Width of the third band of the optical superlattice cos 2x − 1.5 cos 4x

An atom on the infinite line has H = −d²/dx² + V with V = cos 2x − 1.5 cos 4x, of period π, in recoil units. Bound the width of band 3, counting the lowest as 1.

Bounds are rounded outwards (lower ones down, upper ones up). Percentages, and bounds on the width for this V, come from the printed numbers.

V is even, so by Floquet theory gap n lies between the levels aₙ and bₙ that grow out of cos nx and sin nx. Band 3 runs from max(a₂, b₂) to min(a₃, b₃), and bounding all four as below shows that these are b₂ and a₃. Adding the amplitudes gives V ≥ v = −2.5.

b₂ is the lowest level among sin 2x, sin 4x, sin 6x, …, where
V sin 2x = 0.75 sin 2x + 0.5 sin 4x − 0.75 sin 6x
V sin 4x = 0.5 sin 2x + 0.5 sin 6x − 0.75 sin 8x
V sin 6x = −0.75 sin 2x + 0.5 sin 4x + 0.5 sin 8x − 0.75 sin 10x
Twice the mean of f(H − E)g, for f and g up to sin 6x, is the matrix

  [4.75 − E, 0.5, −0.75]
  [0.5, 16 − E, 0.5]
  [−0.75, 0.5, 36 − E]

At E = 4.709 its pivots in Gaussian elimination (exact in sign) are 0.0410, 5.19 and −0.346. As one is negative, min–max gives b₂ < 4.709. On the omitted waves H − E ≥ q² + v − E, where q ≥ 8 is the wave number. So the Schur complement is at least the matrix minus Σ uuᵀ/(q² + v − E), with u each wave's column of couplings. For the lower bound take E = 4.708:

omitted | u | denominator
sin 8x | (0, −0.75, 0.5) | 64 − 2.5 − 4.708 = 56.792
sin 10x | (0, 0, −0.75) | 100 − 2.5 − 4.708 = 92.792

The entries that change are
(2, 2): 11.292 − 0.5625/56.792 ≈ 11.2821
(2, 3): 0.5 + 0.375/56.792 ≈ 0.5066
(3, 3): 31.292 − 0.25/56.792 − 0.5625/92.792 ≈ 31.2815

The pivots become 0.0420, 5.33 and 1.19. As none is negative, b₂ ≥ 4.708.

a₃ is the second level among cos x, cos 3x, cos 5x, …, where
V cos x = 0.5 cos x − 0.25 cos 3x − 0.75 cos 5x
V cos 3x = −0.25 cos x + 0.5 cos 5x − 0.75 cos 7x
V cos 5x = −0.75 cos x + 0.5 cos 3x + 0.5 cos 7x − 0.75 cos 9x
Up to cos 5x the matrix is

  [1.5 − E, −0.25, −0.75]
  [−0.25, 9 − E, 0.5]
  [−0.75, 0.5, 25 − E]

At E = 8.992 its pivots are −7.49, 0.0163 and −0.784. As two are negative, a₃ < 8.992. For the lower bound take E = 8.975:

omitted | u | denominator
cos 7x | (0, −0.75, 0.5) | 49 − 2.5 − 8.975 = 37.525
cos 9x | (0, 0, −0.75) | 81 − 2.5 − 8.975 = 69.525

The entries that change are
(2, 2): 0.025 − 0.5625/37.525 ≈ 0.01001
(2, 3): 0.5 + 0.375/37.525 ≈ 0.50999
(3, 3): 16.025 − 0.25/37.525 − 0.5625/69.525 ≈ 16.01025

The pivots become −7.48, 0.0184 and 0.501. As only one is negative, a₃ ≥ 8.975.

So 4.266 ≤ a₃ − b₂ ≤ 4.284. With other numbers of waves in each sector:

waves | b₂ | a₃ | uncertainty/width | time
2 | [4.707, 4.728] | [8.973, 9.009] | 1.3% | 7 ms
3 | [4.708750, 4.708793] | [8.975, 8.992] | 0.40% | 7 ms
4 | [4.7087519, 4.7087559] | [8.976536, 8.976556] | 0.00056% | 3 ms

The width therefore lies in [4.2677801, 4.2678041], about 85% of the free value 9 − 4. Against a₃ ≈ 8.976537 (from a more precise calculation), the upper bound from three waves, 8.991205, is 0.014668 too high and the lower one, 8.975570, is 0.000967 too low. Using the smallest denominator throughout would leave it 0.000974 too low. Aronszajn's projection of V − v on the same waves leaves it 0.000797 too low.

A band's Wannier function is centred on x = 0 if its two edges have the same parity, and on π/2 otherwise (Kohn, Zak). Certified with up to 24 waves, and rounded outwards:

band | bottom | top | centre
1 | a₀ ≥ −0.2285 | b₁ ≤ 0.2929 | π/2
2 | a₁ ≥ 1.4688 | a₂ ≤ 3.3745 | 0
3 | b₂ ≥ 4.7087 | a₃ ≤ 8.9766 | π/2
4 | b₃ ≥ 9.1562 | b₄ ≤ 15.9993 | 0
5 | a₄ ≥ 16.0627 | b₅ ≤ 25.0165 | π/2

Changing one amplitude:

amplitude of cos 4x | width of band 3
1.5 | [4.17, 4.18]
0 | [4.91, 4.92]
−0.75 | [4.63, 4.64]
−1.5 | [4.26, 4.27]
−3 | [3.64, 3.65]
−4.5 | [3.15, 3.16]